An electron and a positive particle of mass 2 around a nucleus of mass 1: for which nuclear charges is there provably no bound state?

Particle 1, of charge 1 and mass 2, and an electron, particle 2, move around a nucleus of mass 1, particle 3, whose charge Z > 0 need not be whole. Masses are in units of the electron's. The distances of 1 and 2 from the nucleus are a and b, and from each other u. ∇ acts on the coordinates of all three, each scaled by the square root of its mass, and the centre of mass is at rest. E is the bottom of the spectrum. In units of 1/Z bohr and Z² hartree, with λ = 1/Z,
  H = −∇²/2 + V, with V = 1/a − 1/b − λ/u.
With electron 2 in its lowest orbital and particle 1 far away, the energy is E₀ = −1/4, so E ≤ E₀. The electron can also leave with particle 1, with energy −λ²/3, which is below E₀ once λ > 0.867 (rounded up). The task is to prove that E = E₀, so that nothing lies below this threshold, for as large a λ as possible, and without a basis set. A bisection with variational calculations finds E < E₀ down to λ = 0.86 (computed), so no proof can reach that.

The configurations are |a − b| ≤ u ≤ a + b. The cosines of the triangle's angles at 1, 2 and 3 are c₁ = (a² + u² − b²)/(2au), c₂ = (b² + u² − a²)/(2bu) and c = (a² + b² − u²)/(2ab). It is enough to use functions of a, b and u. With Δ = ∇²,
  |∇a|² = 3/2, |∇b|² = 2, |∇u|² = 3/2, ∇a·∇b = c, ∇a·∇u = c₁/2, ∇b·∇u = c₂, Δa = 3/a, Δb = 4/b, Δu = 3/u.

The local energy of φ = exp(−S₀ − S) is
  W = Hφ/φ = V + Δ(S₀ + S)/2 − |∇(S₀ + S)|²/2.
For any state ψ, integration by parts gives ⟨ψ|H − W|ψ⟩ = ∫|∇ψ − ψ∇φ/φ|²/2 ≥ 0, so E ≥ inf W (Barta's inequality), and φ need not be normalizable. Here S must be finite inside the region. It may have cusps, but no kink across a surface, which would add a delta function to W. There is nothing to spare far away, so as a → ∞, φ must decay in b exactly as the orbital does, as exp(−b/2). So fix S₀ = b/2, and allow only terms in S that do not disturb it. Write
  u(W − E₀) = M − λ,
where M does not depend on λ. Then E = E₀ whenever λ ≤ inf M. M is concave in the coefficients of S, so optimizing them is a convex problem with one constraint for each configuration, and only a few constraints are active. Adding a multiple of f to S changes M at the rate u(Δf/2 − ∇(S₀ + S)·∇f). It can raise the best bound by at most its coefficient times the sum of these rates, weighted by the active constraints' Lagrange multipliers. Limits are for ε → 0⁺. Where M diverges, the constraint is that its leading coefficient is not negative, and the rates are those of that coefficient. The rates use the printed coefficients. Multipliers and optimized values are only computed. The multipliers add up to 1, apart from those where M diverges, and negligible ones are left out. “Proved” means that M ≥ the bound, with its denominators cleared, was verified rigorously for all configurations by Bernstein subdivision. Proved bounds on M are rounded down, and the final limit on Z is rounded to the safe side.

Start with S = α ln(5 + a) + β ln(5 + u), for which
  M = u/a + 3αu/(2a(5 + a)) − αuc/(2(5 + a)) − αβuc₁/(2(5 + a)(5 + u)) − 3(α² + α)u/(4(5 + a)²) + 3β/(2(5 + u)) − βuc₂/(2(5 + u)) − 3(β² + β)u/(4(5 + u)²).
With β = 0 and α = −2, M ≥ 0 is proved, which covers no λ yet.
At the optimum, the active constraints are:
  (1) a = 1/ε, b = 1/ε + 5, u = 5 (both far away, in line on the same side of 3): M → −3β²/80 − 11β/80, multiplier 0.69
  (2) a = 5 + ε, b = 5, u = ε (particles 1 and 2 together): M → 0.3β, multiplier 0.31
Constraint (1) lies on a = 1/ε, b = 1/ε + ℓ, u = ℓ for some ℓ, where
  M → 3β/(2(5 + ℓ)) − βℓ/(2(5 + ℓ)) − 3(β² + β)ℓ/(4(5 + ℓ)²).

Each new term comes from a scan of simple ones, whose constants, like that in the starting S, are sized from a computed bound state of a related system. Every candidate in turn is added, with all the coefficients roughly optimized, and one is picked by how much it narrows the gap to λ = 0.86, with a penalty for a long Δf. The other candidates shown are sampled afterwards, favouring those that gain, but leaving out any that beat it or nearly tie. Pairs of the candidates shown are tried too, though some may be skipped. A pair is kept only if it looks clearly better than those tried that include the term picked and have no tiny coefficient. The search also tries dropping a term that it added earlier, or changing any constant in it. These tries are reported only when they are adopted.

Round 1. About 90 candidates are tried for a term γf, including these:
  f = b²/(a + b + u), Δf = 12/(a + b + u) − 3b²/(a(a + b + u)²) − 3b²/(u(a + b + u)²) − 4b(3 + c + c₂)/(a + b + u)² + 2b²(5 + 2c + c₁ + 2c₂)/(a + b + u)³. It makes εM → −7γ/8 − 51γ²/128 at a = 1/ε, b = 1/ε, u = 2/ε, so γ ≤ 0.
  f = b²/(a + b), Δf = 12/(a + b) − 3b²/(a(a + b)²) − 4b(3 + c)/(a + b)² + b²(7 + 4c)/(a + b)³. It makes εM → −7γ/4 − 51γ²/32 at a = 1/ε, b = 1/ε, u = 2/ε, so γ ≤ 0.
  f = b²/(20 + a + b), Δf = 12/(20 + a + b) − 3b²/(a(20 + a + b)²) − 4b(3 + c)/(20 + a + b)² + b²(7 + 4c)/(20 + a + b)³. It makes εM → −7γ/4 − 51γ²/32 at a = 1/ε, b = 1/ε, u = 2/ε, so γ ≤ 0.
  f = ab/(20 + a + b)², Δf = 4a/(b(20 + a + b)²) + 3b/(a(20 + a + b)²) + 2c/(20 + a + b)² − 4a(4 + c)/(20 + a + b)³ − 4b(3 + c)/(20 + a + b)³ + 3ab(7 + 4c)/(20 + a + b)⁴. It makes εM → 2γ/25 at a = 5 + ε, b = ε, u = 5, so γ ≥ 0.
  f = ln(20 + a + b), Δf = 3/(a(20 + a + b)) + 4/(b(20 + a + b)) − (7 + 4c)/(2(20 + a + b)²). It makes εM → 2γ/5 at a = 5 + ε, b = ε, u = 5, so γ ≥ 0.
  f = ab/(100 + a² + b²). It makes εM → 2γ/5 at a = 5 + ε, b = ε, u = 5, so γ ≥ 0.
The rates are left out, because not all their weighted sums are reliable.
With all the coefficients optimized again:
  f | best γ | bound
  b²/(a + b + u) | −0.22 | 0.32
  b²/(a + b) | −0.13 | 0.20
  b²/(20 + a + b) | −0.13 | 0.20
  ab/(20 + a + b)² | no gain (meaning under about 1% of what is left to gain)
  ln(20 + a + b) | no gain
  ab/(100 + a² + b²) | no gain
Keep b²/(a + b + u), so that S = α ln(5 + a) + β ln(5 + u) + γb²/(a + b + u).
With γ = −0.22, β = 1 and α = 1, M ≥ 0.31 is proved, which covers λ ≤ 0.31.
At the optimum, the active constraints are:
  (1) a = 1/ε, b = 1/ε + 1.85, u = 1.85 (both far away, in line on the same side of 3): M → −555β²/18769 − 37βγ/274 − 0.4625γ² + 2041β/37538 − 1.3γ, multiplier 0.705
  (2) a = 49 + 0.93ε, b = 1.93ε, u = 49 + ε (particle 2 at 3, 92° apart as seen from 3): multiplier 0.29
  (3) a = 50, b = ε, u = 50 + ε (particle 2 at 3, in line on opposite sides of 3): M → −3α²/242 − αβ/121 − 3β²/242 + 284α/605 − 266β/605 + 3γ + 1, multiplier 0.005
Constraint (2) lies on a = 0.93ε + ℓ, b = 1.93ε, u = ε + ℓ for some ℓ, where
  M → 3γ + 1 + 3(α + β)/(2(5 + ℓ)) + 7(α − β)ℓ/(386(5 + ℓ)) − (8β² + 9α + 9β)ℓ/(12(5 + ℓ)²) − 3ℓ(α/(5 + ℓ) + β/(3(5 + ℓ)))²/4.

Round 2. About 90 candidates are tried for a term δf, including these:
  f = a²b²/(3 + a + b)³, Δf = 12a²/(3 + a + b)³ + 9b²/(3 + a + b)³ + 8abc/(3 + a + b)³ − 12a²b(3 + c)/(3 + a + b)⁴ − 3ab²(9 + 4c)/(3 + a + b)⁴ + 6a²b²(7 + 4c)/(3 + a + b)⁵.
  f = 1/(20 + a + b), Δf = −3/(a(20 + a + b)²) − 4/(b(20 + a + b)²) + (7 + 4c)/(20 + a + b)³. It makes εM → −2δ/125 at a = 5 + ε, b = ε, u = 5, so δ ≤ 0.
  f = a³b³/(a + b)⁵, Δf = 24a³b/(a + b)⁵ + 18ab³/(a + b)⁵ + 18a²b²c/(a + b)⁵ − 10a³b²(8 + 3c)/(a + b)⁶ − 30a²b³(2 + c)/(a + b)⁶ + 15a³b³(7 + 4c)/(a + b)⁷.
  f = b²/(a + b).
  f = u/(10 + a + b), Δf = 3/(u(10 + a + b)) − (c₁ + 2c₂)/(10 + a + b)² − 3u/(a(10 + a + b)²) − 4u/(b(10 + a + b)²) + u(7 + 4c)/(10 + a + b)³. It makes εM → −2δ/9 at a = 5 + ε, b = ε, u = 5, so δ ≤ 0.
With all the coefficients optimized again:
  f | rates at (1), (2), (3) | weighted sum | best δ | bound
  a²b²/(3 + a + b)³ | −0.14, 5.0, 5.0 | 1.4 | 0.15 | 0.41
  1/(20 + a + b) | 0, −∞, −∞ | −∞ | no gain
  a³b³/(a + b)⁵ | −0.036, 0, 0 | −0.025 | −0.44 | 0.33
  b²/(a + b) | −1.1, 6, 6 | 0.99 | 0.48 | 0.62
  u/(10 + a + b) | 0, −∞, −∞ | −∞ | −0.86 | 0.50
Keep b²/(a + b), so that S = α ln(5 + a) + β ln(5 + u) + γb²/(a + b + u) + δb²/(a + b).
With δ = 0.48, γ = −0.96, β = 1.9 and α = 1.2, M ≥ 0.61 is proved, which covers λ ≤ 0.61.
At the optimum, the active constraints are:
  (1) a = 2.9, b = 1.3, u = 1.6 (in line on the same side of 3): multiplier 0.57
  (2) a = 1/ε, b = 1/ε + 2.7, u = 2.7 (both far away, in line on the same side of 3): multiplier 0.34
  (3) a = 90, b = ε, u = 90 + ε (particle 2 at 3, in line on opposite sides of 3): M → −27α²/3610 − 9αβ/1805 − 27β²/3610 + 174α/361 − 168β/361 + 3γ + 6δ + 1, multiplier 0.09
  (4) a = 1/ε, b = 1/ε, u = 2/ε (both far away, in line on opposite sides of 3): εM → −51γ²/128 − 51γδ/32 − 51δ²/32 − 7γ/8 − 7δ/4, multiplier 0.32
Constraint (3) lies on a = ℓ, b = ε, u = ε + ℓ for some ℓ, where
  M → 3γ + 6δ + 1 + 3(α + β)/(2(5 + ℓ)) + (α − β)ℓ/(2(5 + ℓ)) − (8β² + 9α + 9β)ℓ/(12(5 + ℓ)²) − 3ℓ(α/(5 + ℓ) + β/(3(5 + ℓ)))²/4.

Round 3. About 90 candidates are tried for a term ηf, including these:
  f = 1/(5 + a), Δf = 3/(5 + a)³ − 3/(a(5 + a)²).
  f = b²/(3 + a + b), Δf = 12/(3 + a + b) − 3b²/(a(3 + a + b)²) − 4b(3 + c)/(3 + a + b)² + b²(7 + 4c)/(3 + a + b)³.
  f = abu/(3 + a + b)³. It makes εM → 125η/256 at a = 5 + ε, b = ε, u = 5, so η ≥ 0.
  f = u/(20 + a + b), Δf = 3/(u(20 + a + b)) − (c₁ + 2c₂)/(20 + a + b)² − 3u/(a(20 + a + b)²) − 4u/(b(20 + a + b)²) + u(7 + 4c)/(20 + a + b)³. It makes εM → −2η/25 at a = 5 + ε, b = ε, u = 5, so η ≤ 0.
  f = ab(a² + b² − u²)/(20 + a + b)³.
  f = 1/(50 + a + b + u), Δf = −3/(a(50 + a + b + u)²) − 4/(b(50 + a + b + u)²) − 3/(u(50 + a + b + u)²) + 2(5 + 2c + c₁ + 2c₂)/(50 + a + b + u)³. It makes εM → −η/360 at a = 5 + ε, b = ε, u = 5, so η ≤ 0.
  f = b³/(a + b)², Δf = 24b/(a + b)² − 6b³/(a(a + b)³) − 4b²(8 + 3c)/(a + b)³ + 3b³(7 + 4c)/(a + b)⁴.
With all the coefficients optimized again:
  f | rates at (1), (2), (3), (4) | weighted sum | best η | bound
  1/(5 + a) | 0.011, 0, −0.0047, 0 | 0.0058 | 9.8 | 0.665
  b²/(3 + a + b) | 0.77, −1.7, 5.8, −1.8 | −0.19 | −0.66 | 0.683
  abu/(3 + a + b)³ | 0.0040, 0, +∞, 0 | +∞ | no gain
  u/(20 + a + b) | 0.047, 0, −∞, 0 | −∞ | −0.62 | 0.632
  ab(a² + b² − u²)/(20 + a + b)³ | 0.0068, −0.33, −4.4, 0.13 | −0.46 | no gain
  1/(50 + a + b + u) | −0.00069, 0, −∞, 0 | −∞ | −130 | 0.653
  b³/(a + b)² | 0.62, −1.1, 0, −1.3 | −0.44 | no gain
Keep b²/(3 + a + b), so that S = α ln(5 + a) + β ln(5 + u) + γb²/(a + b + u) + δb²/(a + b) + ηb²/(3 + a + b).
With η = −0.7, δ = 1.18, γ = −0.99, β = 1.73 and α = 1.33, M ≥ 0.679 is proved, which covers λ ≤ 0.679.
At the optimum, the active constraints are:
  (1) a = 4.36, b = 2.8, u = 1.94 (19° apart as seen from 3): multiplier 0.71
  (2) a = 39, b = 41.3, u = 2.3 (in line on the same side of 3): multiplier 0.17
  (3) a = 1/ε, b = ε, u = 1/ε + ε (particle 2 at 3, particle 1 far away, in line on opposite sides of 3): M → α/2 − β/2 + 3γ + 6δ + 6η + 1, multiplier 0.08
  (4) a = 20, b = 9, u = 29 (in line on opposite sides of 3): multiplier 0.04

Round 4. About 90 candidates are tried for a term ζf, including these:
  f = 1/(50 + a + b + u). It makes εM → −ζ/360 at a = 5 + ε, b = ε, u = 5, so ζ ≤ 0.
  f = 1/(10 + a), Δf = 3/(10 + a)³ − 3/(a(10 + a)²).
  f = b²/(10 + a + b)², Δf = 12/(10 + a + b)² − 6b²/(a(10 + a + b)³) − 8b(3 + c)/(10 + a + b)³ + 3b²(7 + 4c)/(10 + a + b)⁴.
  f = ln(20 + u), Δf = 3/(u(20 + u)) − 3/(2(20 + u)²).
  f = ln(10 + a), Δf = 3/(a(10 + a)) − 3/(2(10 + a)²).
  f = b²/(20 + a + b).
With all the coefficients optimized again:
  f | rates at (1), (2), (3), (4) | weighted sum | best ζ | bound
  1/(50 + a + b + u) | −0.000047, 0.00015, −0.5, 0.0023 | −0.040 | no gain
  1/(10 + a) | 0.0042, 0.000090, 0, −0.015 | 0.0024 | 32 | 0.725
  b²/(10 + a + b)² | 0.0072, −0.010, 0, −0.23 | −0.0058 | −0.83 | 0.686
  ln(20 + u) | 0.039, −0.018, −0.5, −0.34 | −0.029 | −2.5 | 0.719
  ln(10 + a) | −0.053, −0.0037, 0.5, 0.47 | 0.021 | 4.0 | 0.723
  b²/(20 + a + b) | 0.13, −1.2, 6, −7.5 | 0.068 | 0.047 | 0.686
Keep 1/(10 + a), so that S = α ln(5 + a) + β ln(5 + u) + γb²/(a + b + u) + δb²/(a + b) + ηb²/(3 + a + b) + ζ/(10 + a).
With ζ = 30, η = −0.54, δ = 1.02, γ = −1.04, β = 1.93 and α = 2, M ≥ 0.721 is proved, which covers λ ≤ 0.721.
At the optimum, the active constraints are:
  (1) a = 22.15, b = 22.8, u = 2.15 (5° apart as seen from 3): multiplier 0.46
  (2) a = 3.5, b = 2.2, u = 1.3 (in line on the same side of 3): multiplier 0.4
  (3) a = 13.03, b = 3.19, u = 14.96 (122° apart as seen from 3): multiplier 0.11
  (4) a = 1/ε + ε, b = ε, u = 1/ε (particle 2 at 3, particle 1 far away, in line on the same side of 3): M → −α/2 + β/2 + 3γ + 6δ + 6η + 1, multiplier 0.02
  (5) a = 50, b = ε, u = 50 + ε (particle 2 at 3, in line on opposite sides of 3): multiplier 0.01
  (6) a = ε², b = ε + ε², u = ε (both at 3, in line on the same side of 3): εM → 3α/10 − 3γ/8 − 3δ/2 − 3ζ/200 + 1, multiplier 0.023

Round 5. About 90 candidates are tried for a term κf, including these:
  f = a²b²/(3 + a + b)⁴, Δf = 12a²/(3 + a + b)⁴ + 9b²/(3 + a + b)⁴ + 8abc/(3 + a + b)⁴ − 16a²b(3 + c)/(3 + a + b)⁵ − 4ab²(9 + 4c)/(3 + a + b)⁵ + 10a²b²(7 + 4c)/(3 + a + b)⁶.
  f = (a − b)²/((20 + a + b)(20 + u)). It makes εM → −22κ/125 at a = 5 + ε, b = ε, u = 5, so κ ≤ 0.
  f = b²/(5 + a + b + u), Δf = 12/(5 + a + b + u) − 3b²/(a(5 + a + b + u)²) − 3b²/(u(5 + a + b + u)²) − 4b(3 + c + c₂)/(5 + a + b + u)² + 2b²(5 + 2c + c₁ + 2c₂)/(5 + a + b + u)³.
  f = ln(10 + a² + b²), Δf = (210 + 11a² + 9b² + 4u²)/(10 + a² + b²)².
  f = a³b³/(a + b)⁵.
  f = ab(a² + b² − u²)/(3 + a + b)⁴.
With all the coefficients optimized again:
  f | rates at (1), (2), (3), (4), (5), (6) | weighted sum | best κ | bound
  a²b²/(3 + a + b)⁴ | −0.00057, 0.0014, −0.036, 0, 0.095, 0 | −0.0027 | no gain
  (a − b)²/((20 + a + b)(20 + u)) | 0.0017, −0.0017, 0.24, −∞, −∞, 0 | −∞ | −0.034 | 0.727
  b²/(5 + a + b + u) | −0.55, 0.38, −0.34, 3, 2.9, 0 | −0.049 | −0.58 | 0.737
  ln(10 + a² + b²) | −0.069, 0.065, 0.41, −1, 1.0, 0 | 0.029 | 0.23 | 0.731
  a³b³/(a + b)⁵ | −0.025, 0.013, −0.13, 0, 0, 0 | −0.021 | no gain
  ab(a² + b² − u²)/(3 + a + b)⁴ | −0.0011, −0.0046, 0.089, 0, −0.13, 0 | 0.0061 | no gain
Keep b²/(5 + a + b + u), so that S = α ln(5 + a) + β ln(5 + u) + γb²/(a + b + u) + δb²/(a + b) + ηb²/(3 + a + b) + ζ/(10 + a) + κb²/(5 + a + b + u).
With κ = −0.6, ζ = 40, η = −0.1, δ = 0.65, γ = −0.54, β = 1.9 and α = 2.19, M ≥ 0.732 is proved, which covers λ ≤ 0.732.
The search went further, but those steps are left out, as each gained little or was not proved.

In all, S = 2.19 ln(5 + a) + 1.9 ln(5 + u) − 0.54b²/(a + b + u) + 0.65b²/(a + b) − 0.1b²/(3 + a + b) + 40/(10 + a) − 0.6b²/(5 + a + b + u)
proves that no such state lies below the threshold if Z ≥ 1.37.